How much frustration a ferromagnet on a six-coordinated hexagonal net survives, J = (J₁, −1, −1)

Spins 1/2 sit on an infinite six-coordinated hexagonal net. Its 3D cell has six sites (A1 to A6), and A5(1,1,0) is A5 shifted by (1,1,0) cells. Each cell's 18 bonds form three symmetry classes:
class 1, J₁ > 0: A1–A4, A1–A6, A2–A3, A2–A5, A3–A5, A4–A6 (making triangles)
class 2, J₂ = −1: A1–A5(1,1,0), A1–A5(1,1,−1), A2–A4(0,1,0), A2–A4(0,1,1), A3–A6(−2,0,0), A3–A6(−2,0,1) (making chains)
class 3, J₃ = −1: A1–A2, A1–A3(2,1,−1), A2–A6(−1,1,1), A3–A4(−1,1,0), A4–A5(0,0,−1), A5–A6(−2,−1,0) (making chains)
H = Σ J Sᵢ·Sⱼ counts each bond once, with ħ = 1. Bound J₁*, the largest J₁ at which the fully polarized state is a ground state.

Bounds are rounded outwards (lower ones down, upper ones up), and a tiny safety margin can shift even round values. Gaps come from the printed bounds.

Let p₁, p₂, p₃ average the singlet projector Π = 1/4 − S·S by class. A cell's energy exceeds the polarized state's by −6J₁p₁ + 6p₂ + 6p₃. Three spins obey aΠ₁₂ + bΠ₂₃ ≥ Π₁₃/(1/a + 1/b) for a, b > 0, like conductances in series. The path A1–A5(1,1,0)–A6(−1,0,0)–A2(0,−1,−1)–A4 spans a class-1 bond. Sharing each ferromagnetic coupling among that path's symmetry copies gives 1/2 to each of its two class-2 bonds and 1/2 to each of its two class-3 bonds. So J₁* ≥ 1/(2 × 2 + 2 × 2) = 1/8.

To test magnons of long wavelength, tilt the spins by small angles proportional to u = 0, 2, 8, 0, 2, −6 on A1, A2, A3, A4, A5, A6, growing by −6, 3 and 0 per cell along the axes. A bond's Π is then proportional to (Δu)², and by class Σ(Δu)² is 4 × 6² = 144, 4 × 1² + 2 × 2² = 12 and 4 × 1² + 2 × 2² = 12. So J₁* ≤ (12 + 12)/144 = 1/6 < 0.167.

A search for compact bound states of two, three or four magnons found none that beats one magnon.

Spread the coefficients of −6J₁p₁ + 6p₂ + 6p₃ over a cluster to make an operator W, perhaps with added terms whose weights cancel over equivalent places. If W ≥ 0, then summing its symmetry copies shows that no state lies below the polarized one, so J₁* ≥ J₁. Here are six of 29 clusters tried with tuned weights, each the best trade-off of bound and simplicity in its size range, except IV, picked as a weaker contrast:
I, A1 with two of its six neighbours and two further sites: A1, A2, A3(2,1,−1), A4(0,1,0), A6(0,1,0)
II, a pentagon with four of its 19 neighbours: A1, A4, A2(0,−1,−1), A6(−1,0,0), A5(1,1,0), A3(1,0,0), A3(1,0,−1), A2(0,−1,0), A5(1,1,−1)
III, a hexagon with four of its 22 neighbours: A1, A4, A2(0,−1,0), A4(0,0,1), A1(0,0,1), A5(1,1,0), A6(−1,0,0), A6(−1,0,1), A2(0,−1,−1), A5(1,1,1)
IV, a hexagon with four of its 22 neighbours and one further site: A1, A4, A2(0,−1,0), A4(0,0,1), A1(0,0,1), A5(1,1,0), A6(−1,0,0), A6(−1,0,1), A3(1,0,0), A2, A5
V, a class-1 triangle with six of its twelve neighbours and three further sites: A1, A4, A6, A2(0,−1,0), A2(0,−1,−1), A3(2,0,0), A5(1,1,0), A3(2,0,−1), A5(1,1,−1), A1(0,−1,0), A6(−1,0,0), A4(1,1,0)
VI, A1 with its six neighbours and seven further sites: A1, A4, A6, A5(1,1,0), A5(1,1,−1), A2, A3(2,1,−1), A6(−1,0,0), A4(1,1,0), A2(0,−1,−1), A3(2,0,0), A2(0,−1,0), A3(2,0,−1), A1(0,−1,0)
The table has the best J₁ at which a search by Newton's method certified each, to 0.001, with the number of free weights in brackets.
cluster | sites | equal weights | tuned weights | added pair terms | added four-site terms | gap relative to 0.167 | seconds
I | 5 | 0.124 | none free | none free | none free | 26% | <0.1
II | 9 | 0.062 | 0.124 (2) | 0.124 (5) | none free | 26% | 0.6
III | 10 | 0.099 | 0.124 (3) | 0.124 (7) | 0.124 (13) | 26% | 2
IV | 11 | 0.035 | 0.049 (4) | 0.159 (13) | 0.165 (46) | 1.2% | 4
V | 12 | 0.124 | none free | 0.131 (1) | not run | 22% | 0.6
VI | 14 | 0.107 | 0.124 (6) | 0.139 (26) | not run | 17% | 19

At J₁ = 0.12, number the sites of I from 1 to 5 and share out these weights evenly:
Π, class 1, total −0.72: −0.72 over 4–5
Π, class 2, total 6: 6 over 2–4, 3–5
Π, class 3, total 6: 6 over 1–2, 1–3
Interval Cholesky factorization proves W ≥ 0.023 outside the polarized multiplet, where it vanishes, so J₁* ≥ 0.12. The table's 0.124 comes from a separate certificate at that J₁, with equal weights.

The best lower bound is the table's entry for IV with added four-site terms, whose certificate isn't printed. So 0.165 ≤ J₁* ≤ 0.167. The two sides are only 0.002 apart.